Exactly solvable pieces for the spin-1 Heisenberg model on a modulated body-centred cubic lattice, J = (1, 2/3)

Spins 1 sit on an infinite body-centred cubic lattice with a periodic pattern of couplings. Its 3D cell has two sites (A1, A2), and A2(1,1,0) is A2 shifted by (1,1,0) cells. Each cell's eight bonds form two symmetry classes:
class 1, J₁ = 1: A1–A2, A1–A2(1,1,0), A1–A2(1,0,−1), A1–A2(0,1,−1) (making separate nets)
class 2, J₂ = 2/3: A1–A2(1,0,0), A1–A2(0,1,0), A1–A2(0,0,−1), A1–A2(1,1,−1) (making separate nets)
H = Σ J Sᵢ·Sⱼ counts each bond once, with ħ = 1. Bound the ground-state energy per site, e.

Decimal bounds are rounded outwards (lower ones down, upper ones up). Gaps and percentages come from the printed numbers.

Let cₖ be the mean of ⟨S·S⟩ over class k. The classes have 2 and 2 bonds per site, so e = 2c₁ + (4/3)c₂. An operator inequality on a small piece, averaged over its symmetry copies, constrains c₁ and c₂ in any state. Minimizing e under such constraints gives a lower bound. A piece's sites are numbered as listed, and a sum of spins shares its letter with its quantum number.

Single bonds allow −2 ≤ c₁, c₂ ≤ 1, so e ≥ −20/3, with the optimum c = (−2, −2).

Stars.
(a) On the four-arm star {A1, A2, A2(1,1,0), A2(1,0,−1), A2(0,1,−1)}, K = S₂+S₃+S₄+S₅ and T = S₁+K give S₁·K = (1/2)T(T+1) − (1/2)K(K+1) − 1, with minimum −5 at (K, T) = (4, 3) (next −4 at (3, 2), then −3 at (2, 1)). Its four bonds of class 1 give 4c₁ ≥ −5, which the last optimum's −8 violates.
(b) On the eight-arm star {A1, A2, A2(1,0,0), A2(0,1,0), A2(0,0,−1), A2(1,1,0), A2(1,0,−1), A2(0,1,−1), A2(1,1,−1)}, K = S₂+…+S₉ and T = S₁+K give S₁·K = (1/2)T(T+1) − (1/2)K(K+1) − 1, with minimum −9 at (K, T) = (8, 7) (next −8 at (7, 6), then −7 at (6, 5)). Its bonds 1–2, 1–6, 1–7, 1–8 (class 1) and 1–3, 1–4, 1–5, 1–9 (class 2) give 4c₁ + 4c₂ ≥ −9, which the last optimum's −16 violates.
By (a) and (b), e = (1/6)(4c₁) + (1/3)(4c₁ + 4c₂) ≥ −5/6 − 3 = −23/6, now at c = (−5/4, −1).

Complete multipartite pieces.
(c) On the complete bipartite graph of 2 + 4 sites {A1, A1(1,0,0), A2(1,0,0), A2(1,1,0), A2(1,0,−1), A2(1,1,−1)}, K = S₁+S₂, L = S₃+S₄+S₅+S₆ and T = K+L give K·L = (1/2)T(T+1) − (1/2)L(L+1) − (1/2)K(K+1), with minimum −10 at (K, L, T) = (2, 4, 2) (next −8 at (2, 3, 1)). Its bonds 1–4, 1–5, 2–3, 2–6 (class 1) and 1–3, 1–6, 2–4, 2–5 (class 2) give 4c₁ + 4c₂ ≥ −10, which the last optimum's −9 satisfies.
They gain nothing, as c = (−5/4, −1) still satisfies the one inequality kept for these pieces.

Trial states give upper bounds.
Put A2 down and A1 up in every cell. Then 4 of 4 and 4 of 4 bonds are antiparallel, so c = (−1, −1) and e ≤ −10/3 < −3.3333.
On each antiparallel bond, with i up and j down, now apply exp(−2iθ SˣᵢSʸⱼ), and write s = sin θ, u = cos θ. These gates commute, and a partner of spin S shortens a site's mean spin by u^(2S). Summing 2S over a site's partners gives m = 16. With g = uᵐ⁻¹, a gated bond's ⟨S·S⟩ is multiplied by gᵢgⱼ + s(gᵢ + gⱼ):
  c₁ = −u³⁰ − 2su¹⁵
  c₂ = −u³⁰ − 2su¹⁵
At s = 0.06, c ≈ (−1.06414, −1.06414) and e ≤ −3.5471.

Each row keeps the pieces above it, except in the last column. Gaps run from the exact fractions above to the −3.5471 of the gated state, relative to its magnitude.
pieces added | inequalities kept for these pieces (the strongest for each left side) | e ≥ | gap | e ≥ from these and single bonds
single bonds | 4 | −6.6667 | 88% | −6.6667
stars | 7 | −3.8334 | 8.1% | −3.8334
complete multipartite pieces | 1 | −3.8334 | 8.1% | −4.6667
The last column also rests on:
  for complete multipartite pieces, e = (2/3)c₁ + (1/3)(4c₁ + 4c₂) ≥ −4/3 − 10/3 = −14/3
Of the inequalities kept in all rows together, five aren't printed above, as no bound in the table needs them.

So −3.8334 ≤ e ≤ −3.5471. The gated state leaves slack 0.7434 in (a) and 0.4869 in (b). Multiplied by 1/6 and 1/3, that is 43% and 57% of the gap of 0.2863. With e ≤ −3.5471, the inequalities above force −1.250 ≤ c₁ ≤ −0.820; −1.430 ≤ c₂ ≤ −0.785.

Varying J₂ alone also uses:
  4c₂ ≥ −5, from equal weights on the four-arm star {A1, A2(1,0,0), A2(0,1,0), A2(0,0,−1), A2(1,1,−1)}
The bound is then a broken line:
J₂ | optimal c | e ≥
0 to 1 | (−5/4, −1) | −5/2 − 2J₂
1 to 2 | (−1, −5/4) | −2 − (5/2)J₂